Choosing operators to bound the splitting between two spin states: 5 electrons in 5 orbitals of the radical C=C1[CH]N1 with its H5–C1–C2–N dihedral at 115°

The radical C₃H₄N (SMILES C=C1[CH]N1, with its heavy atoms numbered from the left), turned about its C1–C2 bond so that the dihedral H5–C1–C2–N is 115° (from 175°). Bond lengths in Å: C1–C2 1.32; C3–N 1.41. We keep 5 electrons in 5 localized ROHF/6-31G* orbitals of the doublet, and freeze the other 24. Filled in the mean field: 1 = σ(C1–C2), 2 = π(C1–C2). Half filled: 3 = π*(C3–N). Empty: 4 = π*(C1–C2), 5 = σ*(C1–C2).

Let a_p and b_p remove an up and a down electron from orbital p, and E_pq = a_p†a_q + b_p†b_q. Then H = Σ h_pq E_pq + ½ Σ (pq|rs) (E_pq E_rs − δ_qr E_ps) is defined by these rounded integrals, with h_pq = h_qp and (pq|rs) = (qp|rs) = (rs|pq). Any others are set to zero. That can drop small repulsion integrals, apart from their mean field, which we add to h. With that and the rounding, this H is only a model of the active space. Energies are in millihartree.
h11 = −2909, h22 = −2038, h33 = −1395, h44 = −1742, h55 = −1544, h12 = −10, h14 = 4, h15 = 34, h23 = 54, h24 = 98, h25 = −3, h34 = 162, h35 = −11, h45 = 1
(11|11) = 767, (11|22) = 514, (11|33) = 275, (11|44) = 509, (11|55) = 696, (22|22) = 449, (22|33) = 263, (22|44) = 441, (22|55) = 504, (33|33) = 458, (33|44) = 319, (33|55) = 272, (44|44) = 486, (44|55) = 513, (55|55) = 691
(12|12) = 64, (13|13) = 6, (14|14) = 30, (15|15) = 143, (23|23) = 27, (24|24) = 112, (25|25) = 29, (34|34) = 45, (35|35) = 3, (45|45) = 40
(11|12) = 2, (11|13) = 3, (11|15) = −19, (11|23) = −40, (11|24) = −33, (11|25) = 2, (11|34) = −54, (11|35) = 3, (22|12) = 2, (22|13) = 2, (22|15) = 9, (22|23) = −34, (22|25) = 2, (22|34) = −46, (22|35) = 2, (33|12) = 4, (33|13) = −4, (33|14) = −3, (33|15) = −28, (33|23) = 48, (33|24) = −32, (33|25) = −2, (33|34) = 70, (33|35) = −2, (33|45) = 2, (44|15) = −39, (44|23) = −8, (44|24) = −51, (44|34) = −28, (55|12) = 2, (55|13) = 3, (55|15) = 2, (55|23) = −41, (55|24) = −13, (55|25) = 2, (55|34) = −59, (55|35) = 3
(12|13) = −12, (12|14) = −14, (12|23) = 2, (12|24) = 2, (12|25) = 4, (12|35) = −8, (12|45) = 45, (13|14) = −4, (13|23) = −2, (13|25) = −6, (13|34) = −2, (13|45) = −6, (14|25) = 26, (14|35) = −2, (14|45) = −15, (15|23) = −30, (15|24) = 96, (15|34) = −15, (23|24) = −35, (23|34) = 24, (23|45) = 2, (24|34) = −12, (25|35) = −5, (35|45) = −7

Let E₁ be the lowest energy of this finite-basis H for 5 electrons with total spin 1/2 (sector 1), and E₂ that for 5 electrons with total spin 3/2 (sector 2), in the same orbitals. To bound E₂ − E₁ we need both energies from both sides. ⟨H⟩ is linear in the moments γ_pq = ⟨E_pq⟩ and Γ(pq|rs) = ⟨E_pq E_rs⟩ − δ_qr γ_ps, the spin-free one- and two-electron reduced density matrices (RDMs). As H is real, we can take the state to be real, with γ_pq = γ_qp and Γ(pq|rs) = Γ(rs|pq) = Γ(qp|sr). Minimizing ⟨H⟩ over all values of the moments that meet a chosen set of necessary conditions is a semidefinite program, and gives a lower bound (the variational 2-RDM method, or bootstrap).

Our operators are the excitations E_pq, the triplet excitations M_pq = √6 b_p†a_q, the singlet pairs S_pq = b_q a_p + b_p a_q, the triplet pairs T_pq = √6 a_q a_p, the hole pairs S† and T†, and c_p = √2 a_p and c†. The square roots only clear fractions. Averaging a state over all directions of its spin leaves γ and Γ unchanged, so we always do so, for trial states too. Then γ and Γ determine the averages of our operators' products. Normal ordering gives
⟨E_pq†E_rs⟩ = δ_pr γ_qs + Γ(qp|rs)
⟨M_pq†M_rs⟩ = 3δ_pr γ_qs − Γ(qp|rs) − 2Γ(qs|rp)

The N-representability conditions that we impose are:
- Sum rules, two for the number of electrons and one for the total spin: in sector 1, Σ γ_pp = 5, Σ_r Γ(pq|rr) = 4γ_pq and Σ Γ(pq|qp) = −4, and in sector 2, Σ γ_pp = 5, Σ_r Γ(pq|rr) = 4γ_pq and Σ Γ(pq|qp) = −10.
- Box bounds: 0 ≤ γ_pp ≤ 2, 0 ≤ Γ(pp|qq) ≤ 4, and any other γ is within ±1 and Γ within ±2.
- ⟨A†A⟩ ≥ 0 for each single operator A above.
- The square O†O has ⟨O†O⟩ ≥ 0 for every real combination O of the operators in a chosen basis, so that their moment matrix ⟨A†B⟩ is positive semidefinite. It has a block for each type of operator, and the constant 1 counts as type E. Complete blocks give the P (S, T), Q (S†, T†) and G (E, M) conditions.

This H is small enough to diagonalize, so we do that first. To make a trial state for each sector, we take the main kets of its exact lowest state, and optimize and round their amplitudes. Each trial state, which we don't normalize, gives an upper bound. In its kets, pq creates the singlet pair a_p†b_q† + a_q†b_p†, pp creates a_p†b_p†, and a lone p creates a_p†.
ψ₁ = 200|11 22 3⟩ − 28|11 44 3⟩ + 17|11 34 2⟩ − 13|11 33 4⟩ − 12|11 33 2⟩ − 10|22 55 3⟩ − 5|15 24 3⟩ + 4|12 45 3⟩ + 3|11 24 3⟩ − 3|11 44 2⟩ − 3|11 55 3⟩ − 3|15 33 2⟩ − 3|22 44 3⟩ + 2|44 55 3⟩
Its energy is U₁ ≈ −7145.643, and its correlation energy, counted from its first ket, is 44. The orbitals hold 1.99, 1.93, 1.01, 0.06 and 0.01 electrons.

ψ₂ = 100|11 2 3 4⟩ + 5|22 1 3 5⟩ − 5|55 2 3 4⟩ + 3|15 2 3 4⟩ − 2|44 1 3 5⟩
Its energy is U₂ ≈ −6903.346, and its correlation energy, counted from the determinant of its most occupied natural orbitals, is 10.6. The orbitals hold 1.99, 1.00, 1.00, 1.00 and 0.01 electrons. We also solve each sector with complete blocks beforehand, and use those bounds and the exact energies to decide when to stop.

Each sector's gap is its U minus its lower bound, a gain is a rise of that bound, and the window on E₂ − E₁ is the sum of the two gaps. We use one basis for both sectors. We start with these operators in the basis:
Complete blocks: S, S†, T, T†
The bounds are then −7223.1 and −6995.0.

At each step we look for single operators or groups of up to three that would rule out either sector's minimizer, and shortlist them by cheap estimates that use the trial states. We try each candidate by solving both sectors again, and keep the one that narrows the window most per operator. Those that we show or work through are picked afterwards: the winner, the best for each sector alone, and a sample that favours the better ones. We give each with the lowest eigenvalue that its block would have at each sector's minimizer. It can gain only where that is negative. Choices are made before rounding, and ties or very near ties are broken arbitrarily. Gains, losses and computed bounds follow from the rounded gaps, so a very small gain or loss shows as zero. Moments, matrix entries, weights and other diagnostics are each rounded from unrounded values, so they can disagree in the last digits, or show as zero when small. Numbers are computed in floating point unless they are called proved. Proved bounds are rounded outwards, and their differences come from the printed numbers. By the minimizer we mean the optimal moments, taken near their analytic centre if they aren't unique.

The dual solution is a certificate: it writes ⟨H⟩ as the bound plus nonnegative terms, such as weighted squares. A term's slack is its value in ψ, so the slacks add up to the gap and show where the bound, or ψ, falls short. In a tight certificate, an operator's square can therefore have a large weight only if the operator nearly annihilates ψ. A certificate's split into squares isn't unique, so squares that we quote in different places can come from different splits.

Step 1. The gaps are 77.5 and 91.7. We try 17 candidates, and show 8.
Sector 1. Slack in each block or other part of the certificate, leaving out any that rounds to zero: single operators 3, S 16, S† 18, T 17, T† 24.
Sector 1. Terms with most slack, taking at most one from each block: the square of T12† + 0.26 T14† − 0.18 T13† − 0.18 T45† + … with weight 116 has 19; the square of T45 + 0.46 T25 − 0.33 T35 − 0.2 T12 + … with weight 69 has 12; the square of S11† + 0.87 S12† + 0.2 S15† + 0.17 S55† + … with weight 81 has 6.
The minimizer in sector 2 has Γ(15|24) = −0.47 (0.00 in ψ₂; coefficient 192 in ⟨H⟩, counting every term with this moment), Γ(15|42) = −0.35 (0.00 in ψ₂; coefficient 192 in ⟨H⟩), γ22 = 1.06, γ44 = 0.94, γ55 = 0.09, Γ(15|51) = −0.01, Γ(24|24) = −0.02 and Γ(24|42) = −0.91. For O = E15 + 0.7 E24 + 0.7 E42,
⟨O†O⟩ = [γ55 + Γ(15|51)] + 0.49[γ44 + Γ(24|42)] + 0.49[γ22 + Γ(24|42)] + 1.4Γ(15|42) + 1.4Γ(15|24) + 0.98Γ(24|24) = 0.08 + 0.01 + 0.07 − 0.49 − 0.66 − 0.02 = −1.01, against 0.01 in ψ₂.
add | eigenvalue in sector 1 | in sector 2 | gain in sector 1 | in sector 2
E13, E23 | −0.000083 | −0.12 | 0.0 | 1.2
E15, E24, E42 | −0.22 | −0.50 | 32.5 | 45.2
E15, E24, E51 | −0.19 | −0.41 | 15.8 | 29.9
E15, E42 | −0.16 | −0.35 | 22.3 | 21.9
E21, E35 | −0.019 | −0.011 | 0.5 | 0.3
E24, E51 | −0.15 | −0.074 | 8.0 | 4.2
M22, M24, M32 | −0.046 | 1.9 | 0.9 | 0.0
M24, M32, M42 | −0.035 | 1.9 | 0.8 | 0.0
We keep E15, E24 and E42. Since E15 puts an electron into the nearly full σ(C1–C2), it nearly annihilates ψ₂, and its square averages to only 0.0085 there. The new certificate in sector 2 has E15 in the square of E15 + 0.83 E42 + 0.67 E24, with weight 66, and its cross terms with E15 supply 110 of the coefficient 192 of Γ(15|24) in ⟨H⟩.

Step 2. The gaps are 45.0 and 46.5. We try 25 candidates, and show 10.
Sector 1. Terms with most slack: the square of E15 + 0.5 E24 + 0.23 E42 with weight 223 has 8; the square of T12† + 0.41 T14† − 0.41 T13† − 0.24 T25† + … with weight 65 has 6; the square of S11† + 0.16 S15† + 0.16 S55† + 0.13 S22† + … with weight 137 has 6.
Sector 2. Slack by part: single operators 0.7, E 0.7, S 9.4, S† 10.5, T 13.3, T† 11.9.
The minimizer in sector 2 has Γ(15|32) = 0.18 (0.00 in ψ₂; coefficient −60 in ⟨H⟩), γ33 = 1.00, γ55 = 0.06, Γ(15|51) = −0.01 and Γ(23|32) = −0.99. For O = E23 − 0.9 E15,
⟨O†O⟩ = [γ33 + Γ(23|32)] + 0.81[γ55 + Γ(15|51)] − 1.8Γ(15|32) = 0.01 + 0.04 − 0.32 = −0.27, against 0.007 in ψ₂.
add | eigenvalue 1 | eigenvalue 2 | gain 1 | gain 2
E12 | −0.00013 | −0.0038 | 0.0 | 0.0
E14 | −0.000063 | −0.10 | 0.0 | 0.9
E22, E33, E51 | −0.12 | −0.33 | 16.1 | 11.8
E23 | −0.034 | −0.17 | 1.8 | 6.9
E23, E51 | −0.13 | −0.22 | 16.6 | 11.3
E32, E34, E51 | −0.21 | −0.30 | 25.9 | 16.6
E41 | −0.000003 | −0.0046 | 0.0 | 0.3
E43 | −0.033 | −0.18 | 2.1 | 2.3
E44 | −0.000020 | −0.011 | 0.0 | 0.7
E51 | −0.075 | −0.027 | 13.0 | 3.0
We keep E51, which moves an electron from σ(C1–C2) to σ*(C1–C2).

Step 3. The gaps are 32.0 and 43.5. We try 25 candidates, and show 9.
Sector 1. The off-diagonal moments that lower the minimizer's energy most, relative to ψ₁, are Γ(15|23) = 0.27 (0.03 in ψ₁; coefficient −60 in ⟨H⟩), Γ(15|24) = −0.20 (−0.13 in ψ₁; coefficient 192 in ⟨H⟩), Γ(15|15) = −0.18 (−0.10 in ψ₁; coefficient 143 in ⟨H⟩) and Γ(11|23) = 0.26 (0.13 in ψ₁; coefficient −80 in ⟨H⟩).
The minimizer in sector 1 has Γ(15|23) = 0.265 (0.03 in ψ₁; coefficient −60 in ⟨H⟩), γ22 = 1.90, γ55 = 0.037, Γ(15|24) = −0.20, Γ(15|51) = 0.000, Γ(23|32) = −0.93, Γ(23|42) = 0.04 and Γ(24|42) = 0.00. For O = E15 − 0.3 E32 + 0.1 E42,
⟨O†O⟩ = [γ55 + Γ(15|51)] + 0.09[γ22 + Γ(23|32)] + 0.01[γ22 + Γ(24|42)] − 0.6Γ(15|23) + 0.2Γ(15|24) − 0.06Γ(23|42) = 0.037 + 0.087 + 0.019 − 0.159 − 0.040 − 0.002 = −0.058, against 0.077 in ψ₁.
add | eigenvalue 1 | eigenvalue 2 | gain 1 | gain 2
E12 | −0.00018 | −0.0021 | 0.0 | 0.0
E22, E32, E33 | −0.10 | −0.38 | 11.9 | 16.7
E23 | −0.067 | −0.21 | 3.6 | 8.3
E23, E32, E34 | −0.20 | −0.36 | 15.2 | 17.4
E32 | −0.081 | −0.20 | 8.8 | 6.3
E32, E34 | −0.18 | −0.29 | 12.9 | 13.6
E32, E34, E43 | −0.19 | −0.37 | 14.1 | 14.4
E43 | −0.034 | −0.21 | 2.2 | 2.9
E53 | −0.000002 | −0.023 | 0.0 | 0.1
We keep E32, which moves an electron from π(C1–C2) to π*(C3–N).

Step 4. The gaps are 23.21 and 37.2. We try 25 candidates, and show 9.
Sector 1. Terms with most slack: the square of T12† − 0.88 T25† − 0.56 T14† − 0.44 T13† + … with weight 27 has 3.2; the square of T45 + 0.76 T25 − 0.51 T35 − 0.14 T15 + … with weight 39 has 3.0; the square of E15 + 0.55 E24 + 0.19 E42 + 0.13 E51 + … with weight 260 has 2.8.
The minimizer in sector 2 has Γ(15|43) = 0.22 (0.00 in ψ₂; coefficient −30 in ⟨H⟩), γ44 = 0.96, γ55 = 0.05, Γ(15|51) = −0.01 and Γ(34|43) = −0.96. For O = E34 − 0.9 E15,
⟨O†O⟩ = [γ44 + Γ(34|43)] + 0.81[γ55 + Γ(15|51)] − 1.8Γ(15|43) = 0.00 + 0.03 − 0.40 = −0.37, against 0.007 in ψ₂.
add | eigenvalue 1 | eigenvalue 2 | gain 1 | gain 2
1 | −0.013 | −0.0026 | 1.01 | 0.3
E11 | −0.017 | −0.0023 | 1.23 | 0.2
E12, E13, E14 | −0.036 | −0.089 | 2.06 | 3.9
E13 | −0.0013 | −0.013 | 0.01 | 0.0
E22, E33 | −0.062 | −0.32 | 3.14 | 10.4
E23, E34, E43 | −0.16 | −0.37 | 7.94 | 13.4
E34 | −0.10 | −0.25 | 4.14 | 7.3
E43 | −0.042 | −0.22 | 3.03 | 4.4
E55 | −0.00030 | −0.0030 | 0.02 | 0.1
We keep E34, which moves an electron from π*(C1–C2) to π*(C3–N).

Step 5. The gaps are 19.07 and 29.89. We try 23 candidates, and show 6.
The minimizer in sector 2 has Γ(15|32) = 0.16 (0.00 in ψ₂; coefficient −60 in ⟨H⟩), γ33 = 1.00, γ55 = 0.04, Γ(15|51) = 0.00 and Γ(23|32) = −1.00. For O = E23 − 0.9 E15,
⟨O†O⟩ = [γ33 + Γ(23|32)] + 0.81[γ55 + Γ(15|51)] − 1.8Γ(15|32) = 0.00 + 0.03 − 0.29 = −0.26, against 0.007 in ψ₂.
add | eigenvalue 1 | eigenvalue 2 | gain 1 | gain 2
E13 | −0.0050 | −0.12 | 0.02 | 0.23
E22 | −0.017 | −0.024 | 1.14 | 1.69
E22, E33 | −0.057 | −0.31 | 2.88 | 7.73
E23 | −0.062 | −0.15 | 2.30 | 3.81
M15, M44 | −0.0059 | 0.11 | 0.01 | 0.00
M24, M33, M42 | −0.030 | 1.9 | 0.43 | 0.00
We keep E23, which moves an electron from π*(C3–N) to π(C1–C2).

Step 6. The gaps are 16.77 and 26.08. We try 23 candidates, and show 7.
The minimizer in sector 2 has Γ(15|34) = 0.16 (0.00 in ψ₂; coefficient −30 in ⟨H⟩), γ33 = 1.00, γ55 = 0.03, Γ(15|51) = 0.00 and Γ(34|43) = −0.97. For O = E15 − E43,
⟨O†O⟩ = [γ55 + Γ(15|51)] + [γ33 + Γ(34|43)] − 2Γ(15|34) = 0.03 + 0.03 − 0.32 = −0.26, against 0.011 in ψ₂.
add | eigenvalue 1 | eigenvalue 2 | gain 1 | gain 2
E22, E33 | −0.085 | −0.28 | 3.94 | 7.50
E22, E43, E44 | −0.044 | −0.25 | 3.34 | 7.24
E33 | −0.015 | −0.046 | 1.06 | 2.51
E35 | −0.0028 | −0.11 | 0.01 | 0.26
E41 | −0.000027 | −0.0041 | 0.01 | 0.33
E43 | −0.034 | −0.14 | 1.50 | 2.24
E53 | −0.000003 | −0.015 | 0.00 | 0.10
We keep E22 and E33. To see why E33 and E22 go together, note that E33|11 2 3 4⟩ = E22|11 2 3 4⟩. So this ket of ψ₂ is annihilated by E33 − E22. Its square averages to 0.003 in ψ₂, against 1.0 for E33 alone. The new certificate in sector 2 has E22 in the square of E33 − E22 − 0.7 E15 + 0.4 E23 + 0.32 E32 + …, with weight 23, and its cross terms with E22 supply −33 of the coefficient −68 of Γ(22|23) in ⟨H⟩.

Step 7. The gaps are 12.83 and 18.58. We try 22 candidates, and show 7.
Sector 1. Terms with most slack: the square of E15 + 0.64 E24 − 0.25 E34 + 0.18 E42 + … with weight 243 has 1.7; the square of T45 + 0.64 T25 + 0.43 T14 + 0.4 T15 + … with weight 28 has 1.1; the square of S23† + 0.52 S33† + 0.21 S22† + 0.2 S12† + … with weight 53 has 1.0.
Sector 1. Off the diagonal, the energy is lowered most by Γ(24|24) = −0.34 (−0.27 in ψ₁; coefficient 112 in ⟨H⟩), Γ(15|15) = −0.15 (−0.10 in ψ₁; coefficient 143 in ⟨H⟩), Γ(11|23) = 0.19 (0.13 in ψ₁; coefficient −80 in ⟨H⟩) and Γ(14|25) = −0.07 (0.01 in ψ₁; coefficient 52 in ⟨H⟩).
Sector 2. Terms with most slack: the square of S25 − S45 + 0.22 S14 + 0.21 S15 + … with weight 83 has 2.1; the square of S14† − 0.22 S12† + 0.12 S25† − 0.08 S13† + … with weight 164 has 2.1.
Sector 2. Off the diagonal, the energy is lowered most by Γ(15|15) = −0.19 (−0.10 in ψ₂; coefficient 143 in ⟨H⟩), Γ(15|44) = 0.20 (0.06 in ψ₂; coefficient −78 in ⟨H⟩), Γ(12|45) = −0.13 (−0.05 in ψ₂; coefficient 90 in ⟨H⟩) and Γ(12|54) = −0.06 (0.00 in ψ₂; coefficient 90 in ⟨H⟩).
The minimizer in sector 2 has Γ(15|34) = 0.11 (0.00 in ψ₂; coefficient −30 in ⟨H⟩), γ33 = 1, γ55 = 0.02, Γ(15|51) = 0.00 and Γ(34|43) = −0.99. For O = E43 − 0.9 E15,
⟨O†O⟩ = [γ33 + Γ(34|43)] + 0.81[γ55 + Γ(15|51)] − 1.8Γ(15|34) = 0.010 + 0.016 − 0.198 = −0.172, against 0.009 in ψ₂.
add | eigenvalue 1 | eigenvalue 2 | gain 1 | gain 2
1 | −0.0037 | −0.061 | 0.26 | 2.80
E11 | −0.0041 | −0.083 | 0.17 | 2.84
E12 | −0.00045 | −0.063 | 0.00 | 0.65
E43 | −0.037 | −0.10 | 1.61 | 1.53
E44 | −0.0079 | −0.19 | 0.19 | 2.93
E54 | −0.00030 | −0.026 | 0.00 | 0.55
M14, M25, M34 | 0.025 | −0.024 | 0.00 | 0.17
We keep E43, which moves an electron from π*(C3–N) to π*(C1–C2). Note that E23|11 34 2⟩ = −E43|11 22 3⟩ and E23|11 24 3⟩ = −E43|11 22 3⟩. In ψ₁, |11 34 2⟩, |11 24 3⟩ and |11 22 3⟩ have amplitudes 17, 3 and 200, so they cancel in E23 + 0.1 E43. Its square averages to 0.029 in ψ₁, against 0.043 for E23 alone. The new certificate in sector 1 has E43 in the square of E15 − 0.74 E23 + 0.61 E24 − 0.13 E43 + …, with weight 74, and its cross terms with E43 supply −19 of the coefficient −30 of Γ(15|34) in ⟨H⟩.

Step 8. The gaps are 11.22 and 17.05. We try 24 candidates, and show 8.
Sector 1. Slack by part: single operators 0.1, E 2.5, S 3.4, S† 2.5, T 1.3, T† 1.4.
The minimizer in sector 2 has Γ(25|43) = 0.12 (0.00 in ψ₂; coefficient 0 in ⟨H⟩), γ44 = 1.00, γ55 = 0.02, Γ(25|52) = 0.00 and Γ(34|43) = −1.00. For O = E34 − 0.9 E25,
⟨O†O⟩ = [γ44 + Γ(34|43)] + 0.81[γ55 + Γ(25|52)] − 1.8Γ(25|43) = 0.00 + 0.02 − 0.22 = −0.20, against 0.003 in ψ₂.
add | eigenvalue 1 | eigenvalue 2 | gain 1 | gain 2
E11 | −0.0059 | −0.078 | 0.32 | 2.98
E12 | −0.000023 | −0.078 | 0.00 | 0.67
E25 | −0.0041 | −0.12 | 0.02 | 0.53
E44 | −0.011 | −0.18 | 0.33 | 2.93
E54 | −0.000054 | −0.023 | 0.00 | 0.57
E55 | −0.0020 | −0.00027 | 0.12 | 0.03
M11, M22, M32 | −0.019 | 0.0076 | 0.32 | 0.00
M34, M44, M55 | −0.014 | 0.0067 | 0.19 | 0.00
We keep E11, which counts the electrons in σ(C1–C2). Note that E33|11 2 3 4⟩ = 0.5 E11|11 2 3 4⟩. So this ket of ψ₂ is annihilated by E33 − 0.5 E11. Its square averages to 0.004 in ψ₂, against 1.0 for E33 alone. The new certificate in sector 2 has E11 in the square of E15 − 0.56 E24 + 0.46 E33 − 0.17 E11 + …, with weight 104.

Step 9. The gaps are 10.90 and 14.07. We try 23 candidates, and show 7.
The minimizer in sector 1 has Γ(14|41) = −0.071 (−0.059 in ψ₁; coefficient 30 in ⟨H⟩) and Γ(14|52) = −0.006 (0.000 in ψ₁; coefficient 52 in ⟨H⟩). For A = E14 and B = E25,
⟨A†A⟩ = γ44 + Γ(14|41) = 0
⟨A†B⟩ = Γ(14|52) = −0.0056, ⟨B†B⟩ = γ55 + Γ(25|52) = 0
So O = A + B has ⟨O†O⟩ = −0.011, against 0.0010 in ψ₁.
add | eigenvalue 1 | eigenvalue 2 | gain 1 | gain 2
E12 | −0.00014 | −0.10 | 0.01 | 1.26
E14 | −0.0037 | −0.14 | 0.03 | 1.28
E14, E25 | −0.0084 | −0.15 | 0.56 | 2.49
E21 | −0.000017 | −0.010 | 0.00 | 0.82
E25 | −0.0047 | −0.14 | 0.03 | 0.85
M12, M45 | −0.0050 | −0.0070 | 0.08 | 0.03
M14, M25 | 0.014 | −0.034 | 0.00 | 0.45
We keep E14 and E25. Since E14 puts an electron into the nearly full σ(C1–C2), it nearly annihilates ψ₂, and its square averages to only 0.0038 there. The new certificate in sector 2 has E14 in the square of E15 + 0.75 E14 − 0.74 E25 + 0.41 E24 + …, with weight 21.

Step 10. The gaps are 10.34 and 11.58. We try 21 candidates, and show 6.
The minimizer in sector 1 has Γ(14|25) = −0.09 (0.01 in ψ₁; coefficient 52 in ⟨H⟩) and Γ(14|41) = −0.071 (−0.059 in ψ₁; coefficient 30 in ⟨H⟩). For A = E14, B = E25 and C = E52,
⟨A†A⟩ = γ44 + Γ(14|41) = 0.002
⟨A†B⟩ = Γ(14|52) = −0.0015, ⟨B†B⟩ = γ55 + Γ(25|52) = 0.001
⟨A†C⟩ = Γ(14|25) = −0.089, ⟨B†C⟩ = Γ(25|25) = −0.068, ⟨C†C⟩ = γ22 + Γ(25|52) = 1.91
So O = A + 0.9B + 0.1C has ⟨O†O⟩ = −0.011, against 0.017 in ψ₁.
add | eigenvalue 1 | eigenvalue 2 | gain 1 | gain 2
E41 | −0.0058 | −0.0024 | 0.52 | 0.07
E41, E52 | −0.012 | −0.0046 | 0.93 | 0.12
E52 | −0.0066 | −0.0024 | 0.57 | 0.06
M11, M22, M32 | −0.030 | 0.0062 | 0.50 | 0.00
M13, M14, M25 | 0.023 | −0.0032 | 0.00 | 0.03
M15, M24, M51 | −0.0021 | −0.031 | 0.01 | 2.33
We keep M15, M24 and M51. Note that M15|55 2 3 4⟩ = −M51|11 2 3 4⟩. These kets have amplitudes −5 and 100 in ψ₂, so they cancel in M15 − 0.05 M51. Its square averages to 0.0058 in ψ₂, against 0.021 for M15 alone. The new certificate in sector 2 has M51 in the square of M15 − 0.09 M24 − 0.08 M51, with weight 116, and its cross terms with M51 supply 53 of the coefficient 143 of Γ(15|15) in ⟨H⟩.

Step 11. The gaps are 10.33 and 9.25. We try 25 candidates, and show 8.
The minimizer in sector 1 has Γ(12|21) = −1.894 (−1.919 in ψ₁; coefficient 64 in ⟨H⟩) and γ22 = 1.921 (1.932 in ψ₁). For A = M11, B = M22 and C = M32,
⟨A†A⟩ = 3γ11 − 3Γ(11|11) = 0.011
⟨A†B⟩ = −Γ(11|22) − 2Γ(12|21) = −0.040, ⟨B†B⟩ = 3γ22 − 3Γ(22|22) = 0.024
⟨A†C⟩ = −Γ(11|23) − 2Γ(12|31) = 0.00, ⟨B†C⟩ = −3Γ(22|23) = −0.22, ⟨C†C⟩ = 3γ22 − 2Γ(22|33) − Γ(23|32) = 2.89
So O = A + B + 0.1C has ⟨O†O⟩ = −0.060, against 0.058 in ψ₁.
add | eigenvalue 1 | eigenvalue 2 | gain 1 | gain 2
E12 | −0.00013 | −0.043 | 0.01 | 0.03
E13 | −0.0034 | −0.044 | 0.05 | 0.03
E41, E52 | −0.013 | −0.0070 | 1.02 | 0.20
E45 | −0.00013 | −0.052 | 0.01 | 0.21
E52 | −0.0070 | −0.0039 | 0.62 | 0.11
M11, M22, M32 | −0.034 | −0.00083 | 0.57 | 0.06
M34 | −0.0015 | −0.0015 | 0.01 | 0.09
M42 | −0.037 | −0.013 | 0.32 | 0.91
We keep M42, which moves an electron from π(C1–C2) to π*(C1–C2) and flips its spin. The new certificate in sector 2 has M42 in the square of M15 − 0.09 M24 − 0.07 M51 − 0.04 M42, with weight 124, and its cross terms with M42 supply 22 of the coefficient 52 of Γ(14|25) in ⟨H⟩.

Step 12. The gaps are 10.01 and 8.34. We try 26 candidates, and show 10.
The minimizer in sector 1 has Γ(12|45) = −0.047 (−0.024 in ψ₁; coefficient 90 in ⟨H⟩) and γ22 = 1.920 (1.932 in ψ₁). For A = E12, B = E54 and C = E45,
⟨A†A⟩ = γ22 + Γ(12|21) = 0.0237
⟨A†B⟩ = Γ(12|45) = −0.0466, ⟨B†B⟩ = γ44 + Γ(45|54) = 0.081
⟨A†C⟩ = Γ(12|54) = −0.001, ⟨B†C⟩ = Γ(45|45) = 0.016, ⟨C†C⟩ = γ55 + Γ(45|54) = 0.025
So O = A + 0.6B − 0.3C has ⟨O†O⟩ = −0.0060, against 0.0079 in ψ₁.
add | eigenvalue 1 | eigenvalue 2 | gain 1 | gain 2
E12 | −0.000093 | −0.083 | 0.01 | 0.06
E12, E45, E54 | −0.0070 | −0.10 | 0.44 | 0.96
E44 | −0.0015 | −0.0023 | 0.04 | 0.04
E52 | −0.0049 | −0.0012 | 0.47 | 0.04
E53 | −0.000087 | −0.0021 | 0.00 | 0.21
E55 | −0.0026 | −0.0078 | 0.07 | 1.06
M23 | −0.00094 | −0.0025 | 0.01 | 0.15
M32 | −0.0051 | −0.0011 | 0.05 | 0.07
M32, M33 | −0.027 | −0.0011 | 0.67 | 0.07
M33 | −0.015 | −0.000018 | 0.14 | 0.00
We keep E55, which counts the electrons in σ*(C1–C2). The sum E11 + E55 counts the electrons in σ(C1–C2) and σ*(C1–C2) together, and that number fluctuates much less than its parts: its variance is 0 in ψ₂, against 0.015 for E55 alone. The new certificate in sector 2 has E55 in the square of E33 − 0.62 E11 − 0.6 E55 + 0.23 E34 + …, with weight 111, and its cross terms with E55 supply −31 of the coefficient −118 of Γ(34|55) in ⟨H⟩.

Step 13. The gaps are 9.94 and 7.28. We try 26 candidates, and show 9.
Sector 2. Terms with most slack: the square of M15 − 0.08 M24 − 0.07 M51 − 0.04 M42 with weight 180 has 1.1; the square of S45 − 0.52 S25 + 0.29 S35 − 0.19 S15 + … with weight 93 has 0.9; the square of S14† − 0.42 S12† − 0.08 S15† + 0.06 S25† + … with weight 101 has 0.9.
The minimizer in sector 2 has γ55 = 0.0183 (0.010 in ψ₂), Γ(11|11) = 1.975 (1.986 in ψ₂), γ11 = 1.9817, Γ(11|55) = 0.0022 and Γ(55|55) = 0.0119. For O = E55 + 0.9 E11 − 1.8,
⟨O†O⟩ = [γ55 + Γ(55|55)] + 0.81[γ11 + Γ(11|11)] + 3.24 + 1.8Γ(11|55) − 3.6γ55 − 3.24γ11 = 0.0302 + 3.2049 + 3.2400 + 0.0040 − 0.0659 − 6.4207 = −0.0075, against 0.00015 in ψ₂.
add | eigenvalue 1 | eigenvalue 2 | gain 1 | gain 2
1 | −0.00072 | −0.0023 | 0.09 | 0.64
E44 | −0.0035 | −0.010 | 0.09 | 0.64
E45 | −0.00019 | −0.10 | 0.01 | 0.55
E52 | −0.0055 | −0.0010 | 0.50 | 0.03
M22 | −0.00086 | −0.00031 | 0.00 | 0.03
M23, M44 | −0.0039 | −0.0056 | 0.06 | 0.55
M32 | −0.0027 | −0.0010 | 0.03 | 0.07
M34 | −0.0033 | −0.0017 | 0.04 | 0.11
M35 | −0.000007 | −0.0013 | 0.00 | 0.09
We keep the constant.

With 19 operators added, the gaps are 9.85 and 6.64. We stop here to keep the program small. Complete blocks would leave 6.06 and 4.72. This is what each of the earlier choices is now worth:
operators | loss in sector 1 if removed | in sector 2
E15, E24, E42 | 65.8 | 78.8
E51 | 13.14 | 1.99
E32 | 5.65 | 6.03
E34 | 0.51 | 2.41
E23 | 1.92 | 5.77
E22, E33 | 1.21 | 11.21
E43 | 2.08 | 2.09
E11 | 0.14 | 1.55
E14, E25 | 0.48 | 3.81
M15, M24, M51 | 0.42 | 4.91
M42 | 0.42 | 1.49
E55 | 0.14 | 1.59

The sum-of-squares certificate for the conditions that we chose, rounded to rational numbers and verified in exact arithmetic, proves E₁ ≥ −7155.50. These are some of its main squares:
weight | operator | slack
539 | E15 + 0.18 E24 + 0.1 E42 − 0.13 + … | 0.7
147 | E24 − 0.24 E23 + 0.18 E42 − 0.22 + … | 0.7
80 | S11† + 0.19 S22† − 0.08 S24† + 0.07 S44† + … | 0.5
70 | S34 + 0.85 S33 + 0.17 S44 + 0.09 S24 + … | 0.2

The sum-of-squares certificate for the conditions that we chose, rounded to rational numbers and verified in exact arithmetic, proves E₂ ≥ −6909.99. These are some of its main squares:
weight | operator | slack
294 | S15 + 0.18 S24 − 0.04 S44 + 0.03 S55 + … | 0.1
233 | M15 − 0.08 M51 − 0.07 M24 − 0.04 M42 | 1.2
185 | E11 + 0.97 E55 − 0.13 E34 − 1.88 + … | 0.004
183 | E15 + 0.39 E42 + 0.33 E24 − 0.18 + … | 0.4

With the trial states, we have proved −7155.50 ≤ E₁ ≤ −7145.64 and −6909.99 ≤ E₂ ≤ −6903.34, and so 235.65 ≤ E₂ − E₁ ≤ 252.16. In particular, sector 1 is the lower. This holds for this rounded H, and is not a bound for the real molecule. Our earlier diagonalization gave E₂ − E₁ ≈ 242.49.